Quantum free energy of scalar vibrations on the hyperoctagon lattice at T = 1/4

The infinite hyperoctagon lattice has sites A, B, C and D in each cell (r₁,r₂,r₃). The bonds are A–B, A–C(1,0,0), A–D(0,0,−1), B–C, B–D, C–D(0,1,0) and their translates, where a bare letter means cell 0. Each site has one displacement u, with mass 1 and a pinning energy (1/2)u². Bonds have energy ½κ(u − u′)², with κ = 1 on every bond. With ħ and Boltzmann's constant 1, bound W, the excess of the quantum over the classical free energy per mode.

Bounds are rounded outwards (lower ones down, upper ones up), and the gaps between them come from the printed numbers.

W is the mean of g = T ln(sinh y/y), y = 2√x, over the eigenvalues x = ω² of D, the matrix of force constants. As a sum of T ln(1 + x/ν²) over Matsubara frequencies ν, g(x) has derivatives of alternating sign. The largest absolute row sum of D is 7, so x ≤ 7, and pinning gives x ≥ 1.

Summing the squares in a row of Dᵏ gives the diagonal of D²ᵏ.
D²: 4² + 3×1² = 19; D⁴: 19² + 3×8² + 6×1² = 559; D⁶: 100² + 3×53² + 6×12² + 12×1² = 19303; D⁸: 559² + 3×336² + 6×103² + 12×16² + 24×1² = 717919.

For k = 0, 1, …, the moments mₖ = ⟨xᵏ⟩ begin 1, 4, 19, 100, 559, 3244, 19303, 116932. The means of (7 − x)xᵏ begin 3, 9, 33, 141, 669, 3405. Those of (x − 1)xᵏ begin 3, 15, 81, 459, 2685, 16059, and with both factors 6, 24, 108, 528.

A Gauss, Radau or Lobatto rule replaces the spectrum by a few weighted nodes with the same moments up to order K, fixing none, one or both ends of x's range as nodes. The others are the roots of a polynomial that is orthogonal under the weight which vanishes at those ends. The rule integrates a Hermite interpolant of g, whose remainder has one sign, so rules with a node at 1 give lower bounds and the others upper bounds.
K = 1: Lobatto gives (1/2) g(1) + (1/2) g(7) ≈ 0.0744 + 0.3665, so W ≥ 0.440.
   Gauss gives g(4), so W ≤ 0.481.
K = 2: Radau gives (1/4) g(1) + (3/4) g(5) ≈ 0.03720 + 0.42769, so W ≥ 0.4648.
   Radau gives (3/4) g(3) + (1/4) g(7) ≈ 0.2864 + 0.1833, so W ≤ 0.4697.
K = 3: Lobatto gives (1/6) g(1) + (2/3) g(4) + (1/6) g(7) ≈ 0.024801 + 0.320037 + 0.122176, so W ≥ 0.46701.
   Gauss, from the roots of x² − 8x + 13, gives 0.5000 g(4 − √3) + 0.5000 g(4 + √3) ≈ 0.1517234 + 0.3161175, so W ≤ 0.46785.
K = 4: Radau, from the roots of x² − 9x + 18, gives (1/10) g(1) + (1/2) g(3) + (2/5) g(6) ≈ 0.01488 + 0.19094 + 0.26167, so W ≥ 0.46749.
   Radau, from the roots of x² − 7x + 10, gives (2/5) g(2) + (1/2) g(5) + (1/10) g(7) ≈ 0.10921 + 0.28512 + 0.07331, so W ≤ 0.46764.
K = 5: Lobatto, from the roots of x² − 8x + 14, gives (1/14) g(1) + 0.428571 g(4 − √2) + 0.4285714 g(4 + √2) + (1/14) g(7) ≈ 0.010629 + 0.144981 + 0.259585 + 0.052361, so W ≥ 0.467556.
   Gauss, from the roots of x³ − 12x² + 43x − 44, gives 0.3000 g(4 − √5) + (2/5) g(4) + 0.3000 g(4 + √5) ≈ 0.0735940 + 0.1920223 + 0.2019682, so W ≤ 0.467585.
K = 6: Radau, from the roots of x³ − 13x² + 52x − 62, gives (1/22) g(1) + 0.3433366 g(2.18639) + 0.3594488 g(4.47068) + 0.2517601 g(6.34292) ≈ 0.006764 + 0.101041 + 0.188128 + 0.171639, so W ≥ 0.467572.
   Radau, from the roots of x³ − 11x² + 36x − 34, gives 0.2517601 g(1.65708) + 0.3594488 g(3.52932) + 0.3433366 g(5.8136) + (1/22) g(7) ≈ 0.058528 + 0.156352 + 0.219377 + 0.033321, so W ≤ 0.467578.

Gaps are relative to the last row's midpoint, W ≈ 0.468.
K | W ≥ | W ≤ | gap/W
6 | 0.4675724 | 0.4675777 | 0.0011%
7 | 0.4675746 | 0.4675758 | 0.00026%
8 | 0.46757531 | 0.46757554 | 4.9×10⁻⁵%
These rules and 16 exact moments took 0.07 s. The Wigner–Kirkwood series begins 2/3 − 19/45 + 320/567 − 4472/4725 ≈ −0.1376, with growing terms from the second on. Over a range of T, K = 8 gives:
T | W ≥ | W ≤
1 | 0.160568 | 0.160569
1/2 | 0.293119 | 0.293120
1/4 | 0.467575 | 0.467576
1/8 | 0.634199 | 0.634204
1/16 | 0.760615 | 0.760625

The derivatives of √x and ln x alternate too, so the K = 8 rules put the zero-point energy per mode at 0.973673 ≤ ⟨ω⟩/2 ≤ 0.973689. Applied to T ln(2 sinh y), which includes the classical T ln(ω/T), they give the whole free energy per mode, 0.973233 ≤ f ≤ 0.973256.